The quadrupole moment Θ_xx of 4-hydroxybenzylideneimidazolinone from density matrices under an energy cap

4-Hydroxybenzylideneimidazolinone, C₁₀H₈N₂O₂, has the SMILES O=C1NC=N/C1=C\c1ccc(O)cc1, whose order numbers its heavy atoms. It is held planar, with these (y, z) in Å: O1 (−1.90, −3.68), C2 (−0.74, −3.31), N3 (0.40, −4.13), C4 (1.52, −3.31), N5 (1.27, −2.04), C6 (−0.14, −1.94), C7 (−0.90, −0.82), C8 (−0.52, 0.58), C9 (0.82, 1.02), C10 (1.12, 2.37), C11 (0.10, 3.33), O12 (0.34, 4.67), C13 (−1.24, 2.91), C14 (−1.54, 1.56), H on O12 (1.30, 4.82). The other hydrogens lie on the outer bisectors, with N–H = 1.01 Å and C–H = 1.09 Å. Ĥ is the Coulomb Hamiltonian of 8 of its 16 valence π electrons (90 electrons in all are frozen) in 8 orbitals: π₅² π₆² π₇² π₈² of Hartree–Fock (RHF) in 6-31G, and the lowest 4 of the 6 virtual π combinations closest to the STO-3G space. Its rounded integrals define a finite-basis problem, not the continuum one. Energies are in mEh, with totals counted from E(RHF) = −641.683 Eh. The Fock levels are π₅ −445 (33% on N3), π₆ −369 (16% each on C10 and N5), π₇ −354 (31% on C13), π₈ −289 (19% on C6), π₉ 107 (27% on C7), π₁₀ 224 (29% on C14), π₁₁ 239 (22% on C11) and π₁₂ 270 (28% on C4). Percentages are uncertified weights of orbitals on atoms and, below, of vectors in excitations i → a of the RHF determinant (only the largest are listed).

ψ is the lowest of 1764 ¹A′ states (in Cs), and A is the quadrupole moment Θ_xx, ½Σq(3x² − r²) over all charges q, about the centre of nuclear charge (in ea₀²). Operators are projected on these states. Enclose ⟨A⟩ in ψ by semidefinite programs over the 1108 elements of the one- and two-electron density matrices, given the electron number N, the spin S and an upper bound U on the energy. Bounds are rounded outwards. Widths are taken from the printed bounds; other table entries, intermediate steps and diagnostics use unrounded values.

The one-electron matrix of A has the rounded eigenvalues 2.8, 5.5, 6.8, 13.6, 15.8, 17.9, 21.1, 24.8, and the nuclei and frozen electrons add −114.7. Filling the unrounded ones from either end with 4 pairs gives A₋ = −58 ≤ A ≤ A₊ = 45. Shell by shell, RHF gives −114.695 (nuclei and frozen electrons) + 2×15.816 (π₅) + 2×14.467 (π₆) + 2×11.186 (π₇) + 2×11.716 (π₈) ≈ −8.33. Every state has ⟨O†O⟩ ≥ 0 for O ~ aa (D), a†a† (Q) and a†a (G), and ⟨O†O + OO†⟩ ≥ 0 for aaa (T1). For O ~ a†a that keep its spin and spatial symmetry, the eigenstate ψ also obeys 28 Brillouin equations ⟨[Ĥ, O]⟩ = 0 (B) and, being the lowest, stability, ⟨[O†, [Ĥ, O]]⟩ ≥ 0 (St). So ⟨A⟩ lies between the extremes of A over all density matrices that pass these tests and have ⟨Ĥ⟩ ≤ U; no gap is needed. With U = −48.35, from full CI, verified dual solutions give these intervals, whose widths are in units of 0.118, the distance from RHF's −8.326 to the uncertified true −8.208:
conditions | largest block | seconds | energy ≥ | ⟨A⟩ | width
D and occupations ≤ 2 | 36 | 1.4 | −1865 | [−56, 45] | 860
DQ | 36 | 1.5 | −649 | [−26, 11] | 310
DQG | 64 | 3.7 | −54.3 | [−11.5, −4.9] | 56
DQG + B | 64 | 3.3 | −54.3 | [−8.8, −7.6] | 10
DQG + T1 | 168 | 11 | −50.0 | [−9.9, −6.5] | 29
DQG + T1 + B | 168 | 9.7 | −50.0 | [−8.44, −7.99] | 3.8

B removes 82% of the DQG width. It cannot raise the energy bound, since the relaxed set is closed under orbital rotations. T1 takes the distance from that bound to U from 5.95 to 1.65, for which a square-root law predicts a width of 6.6×√(1.65/5.95) ≈ 3.5; it is 3.4. Keeping occupations between 0 and 2, DQG + B gives [−9.2, −7.0] without D, [−9.1, −7.3] without Q and [−20, 6] without G.

On states of this N and S, with the squares O†O sorted by O's spin, the DQG certificates read, with rounded multipliers, A + 11.5 ⪰ 0.274(U − Ĥ) + squares, whose mean in ψ includes 55% from singlet G, 23% from triplet G and 9.6% from singlet Q; and −4.9 − A ⪰ 0.271(U − Ĥ) + squares, whose mean in ψ includes 55% from singlet G, 24% from triplet G and 11% from singlet D. DQG's extreme one-electron density matrices (uncertified) differ most in:
element | of A | at the minimum | in ψ | at the maximum
π₆–π₉ | 6.1 | −0.102 | 0.002 | 0.079
π₈–π₁₁ | 6.1 | −0.039 | 0.024 | 0.112
π₇–π₁₀ | 4.9 | −0.063 | −0.018 | 0.028
π₈–π₁₀ | 2.2 | −0.025 | 0.004 | 0.033
The minimum has |⟨[Ĥ, O]⟩| = 86 for the rotation of π₆ into π₉, and a violated doublet T1 condition, led by a(π₇) a(π₇) a(π₁₀). The maximum has |⟨[Ĥ, O]⟩| = 87 for the rotation of π₈ into π₁₁, and a violated doublet T1 condition, led by a(π₈) a(π₈) a(π₁₂).

Looser caps give these intervals, beside the extremes over genuine states under the same cap:
cap U | all ¹A′ states (uncertified) | DQG | DQG + B | DQG + B + St
none | – | [−58, 45] | [−40, 27] | [−27, 14]
0 (RHF) | [−18, 1] | [−19, 2] | [−10.3, −5.9] | [−10.3, −5.9]
−46.0 (CISD) | [−10.3, −6.2] | [−12.1, −4.3] | [−8.9, −7.4] | [−8.9, −7.4]
−48.35 (full CI) | [−8.34, −8.07] | [−11.5, −4.9] | [−8.8, −7.6] | [−8.8, −7.6]

Under the RHF and CISD caps, DQG + B gives a narrower interval than perfect knowledge of which density matrices belong to states would. With no cap, B and St leave 40% of DQG's interval, and B alone 65%. Every interval contains the RHF value, −8.326, so the direction of the correlation shift is not decided. ⟨A⟩ is negative, as DQG is the first to prove.